A moment bootstrap for the t–J model on the star lattice at n = 1/2

Spin-½ electrons move on an infinite two-dimensional lattice with sites A, B, C, D, E and F in each cell, and the operators c are projected so that no site is doubly occupied. Each cell's bonds, with the far end's cell offset in brackets, are of two types:
  α (in triangles): A–B, A–C, B–C, D–E, D–F, E–F
  β (between triangles): A–D, E–B(1,0), F–C(0,1)
Each site has three bonds.

  H = Σ_bonds [−t T_ij + J(S_i·S_j − (1/4) n_i n_j)],

with T_ij = Σ_σ (c†_iσ c_jσ + h.c.), n_i = n_i↑ + n_i↓ and S_i the spin at i. Here t = −1 and J = 1.5. There are n = 1/2 electrons per site, or 3 per cell, and e is the ground-state energy per site. Which families of operators raise the lower bound on e most?

Bounds on e are rounded outwards (lower ones down, upper ones up), and a tiny safety margin can shift even round values. Gaps and percentages come from the rounded bounds.

For any operators O_a, the matrix ⟨O_a† O_b⟩ is positive semidefinite. The expectation values (moments) of a ground state averaged over the symmetries of H obey this. So the least energy of all symmetric moments that do, and that have the given density, is a lower bound, which a sum of squares certifies. Sites are named by position, so B10 is site B of cell (1,0). The equation of motion
  [c↑(A00), H] = [c↑(B00) + c↑(C00) + c↑(D00)] − 0.375 [n(B00) + n(C00) + n(D00)] c↑(A00) + 0.75([S(B00) + S(C00) + S(D00)]·σ c(A00))↑ − 0.5 n(A00) [c↑(B00) + c↑(C00) + c↑(D00)] + (S(A00)·σ [c(B00) + c(C00) + c(D00)])↑
suggests which O to try, with σ the Pauli matrices.

Positive density matrices on single bonds, kept throughout, give e ≥ −1.5001. At that optimum the amplitudes g = ⟨c†_i↑ c_j↑⟩ around a site have Σg² = 3 × 0.250² ≈ 0.188, about at Pauli's limit ⟨n↑⟩(1 − ⟨n↑⟩) = 0.250 × 0.750 ≈ 0.188. Operators are taken from windows: those of radius 0 to 6, counted in bonds, around the sites A00 B00 hold 2, 5, 10, 16, 26, 38 and 53 sites. Taking as O every c_i and c†_i in the largest window gives −1.3562. That optimum has Σg² = 2 × 0.118² + 0.227² ≈ 0.079. The site is empty, spin up or spin down with probabilities 0.500, 0.250 and 0.250, and Cauchy–Schwarz limits Σg² to 0.500 × 0.250 ≈ 0.125. With windows of radius 0, 1, 2, 3, 5 and 6 this bound is −1.5001, −1.3751, −1.3615, −1.3587, −1.3568 and −1.3562.

Upper bounds come from trial states. Uncorrelated sites, filled at random, have energy −9/64. A Fermi sea with one fixed spin direction on each site (a net spin of 0.25 per site) gives e ≤ −0.7412. Separate strips holding 17/18 of the bonds, in matrix-product states of bond dimension 120, give e ≤ −0.8911. A gap is the distance from a lower bound to −0.8911, relative to the energy −9/64 + 0.8911 ≈ 0.7505 gained over the uncorrelated sites.

Each round now tries every remaining family and keeps the best. One-site operators fill the window of radius 3, and the others that of radius 2, which has 12 bonds. Here a pair i, j is a bond; a triple i, j, k is any three connected sites; l is two bonds from i; ñ_i = n_i − 2/3. Adjoints and all spin components are included. The 5-site ρ is the density matrix of the sites A00 D00 E00 F00 C01. A ground state also has ⟨[H, O]⟩ = 0, which is tried for number-conserving O of low degree whose equation needs no new moments. Trials above a size limit were skipped. Each entry is the rise of the rounded lower bound, in percent of the distance 0.4651 from −1.3562 to the upper bound, and 0 stands for anything under 0.05.
family | new moments at first | round 1 | round 2 | round 3 | round 4
{n_i, S_i, c†_i c_j} | 148 | 52.2 | 0.2 | 0.4 | kept
c_i c_j | 33 | 0 | 0 | 0 | 0
ñ_i c_j | 179 | 11.8 | 0.1 | not tried | not tried
S_i c_j | 231 | 62.7 | 0.5 | not tried | not tried
S_i S_j | 47 | 0 | 0 | 0 | 0.1
ñ_i ñ_j | 18 | 0 | 0 | 0 | 0
c†_i c_j c_k | 1046 | 10.8 | 0.5 | kept | kept
c†_i c_l | 45 | 0 | 0 | 0 | 0.5
S_i c_l | 213 | 0.9 | 0 | not tried | not tried
5-site ρ | 280 | 80.1 | kept | kept | kept
⟨[H, O]⟩ = 0 | 0 | no equations | no equations | 0 | 0
Once {n_i, S_i, c†_i c_j} is in, the gain from c†_i c_l grows from 0% to 0.5%. Most of what S_i c_j offered in round 1 is also supplied by 5-site ρ. Most of what {n_i, S_i, c†_i c_j} offered in round 1 is also supplied by 5-site ρ.

In the ladder each row adds to those above it. The last columns are some uncertified means at one optimum. Sums and limits use their unrounded values.
added | moments | largest matrix | seconds for this solve alone | lower bound | gap | T_ij on α | S_i·S_j on α | n_i n_j on α | T_ij on β | S_i·S_j on β | Σg² | its Cauchy–Schwarz limit
bonds only | 7 | 2 | <0.1 | −1.5001 | 81% | −1.000 | 0.000 | 0.000 | −1.000 | 0.000 | 0.188 | 0.125
c_i | 68 | 53 | 0.1 | −1.3562 | 62% | −0.471 | −0.198 | 0.264 | −0.907 | −0.035 | 0.079 | 0.125
5-site ρ | 348 | 53 | 0.4 | −0.9838 | 12% | −0.355 | −0.078 | 0.199 | −0.637 | −0.117 | 0.041 | 0.125
c†_i c_j c_k | 1318 | 131 | 6 | −0.9814 | 12% | −0.339 | −0.084 | 0.207 | −0.712 | −0.079 | 0.046 | 0.125
{n_i, S_i, c†_i c_j} | 1424 | 131 | 6 | −0.9796 | 12% | −0.339 | −0.083 | 0.210 | −0.692 | −0.087 | 0.044 | 0.125
c†_i c_l | 1528 | 131 | 6 | −0.9774 | 11% | −0.340 | −0.083 | 0.211 | −0.666 | −0.098 | 0.042 | 0.125

From the bound −0.9774 after round 4, leaving out 5-site ρ costs 0.0944; {n_i, S_i, c†_i c_j} costs 0.0040; c†_i c_j c_k costs 0.0026; c_i costs 0.0026; c†_i c_l costs 0.0022.

The gap 0.0863 of the best bound splits among the terms of H by the difference of their uncertified means:
term | coefficient per site | mean in the bound | in the best trial state | part of the gap
T_ij on α bonds | 1 | −0.3397 | −0.3511 | −0.0114
S_i·S_j on α bonds | 1.5 | −0.0829 | −0.0570 | 0.0389
n_i n_j on α bonds | −0.375 | 0.2110 | 0.2111 | −0.00004
T_ij on β bonds | 0.5 | −0.6661 | −0.4966 | 0.0848
S_i·S_j on β bonds | 0.75 | −0.0976 | −0.1193 | −0.0163
n_i n_j on β bonds | −0.1875 | 0.1487 | 0.2006 | −0.0097

Result: −0.9774 ≤ e ≤ −0.8911, a gap of 11%. The best mean-field energy found, −0.7412, is too high by 0.1499 to 0.2362.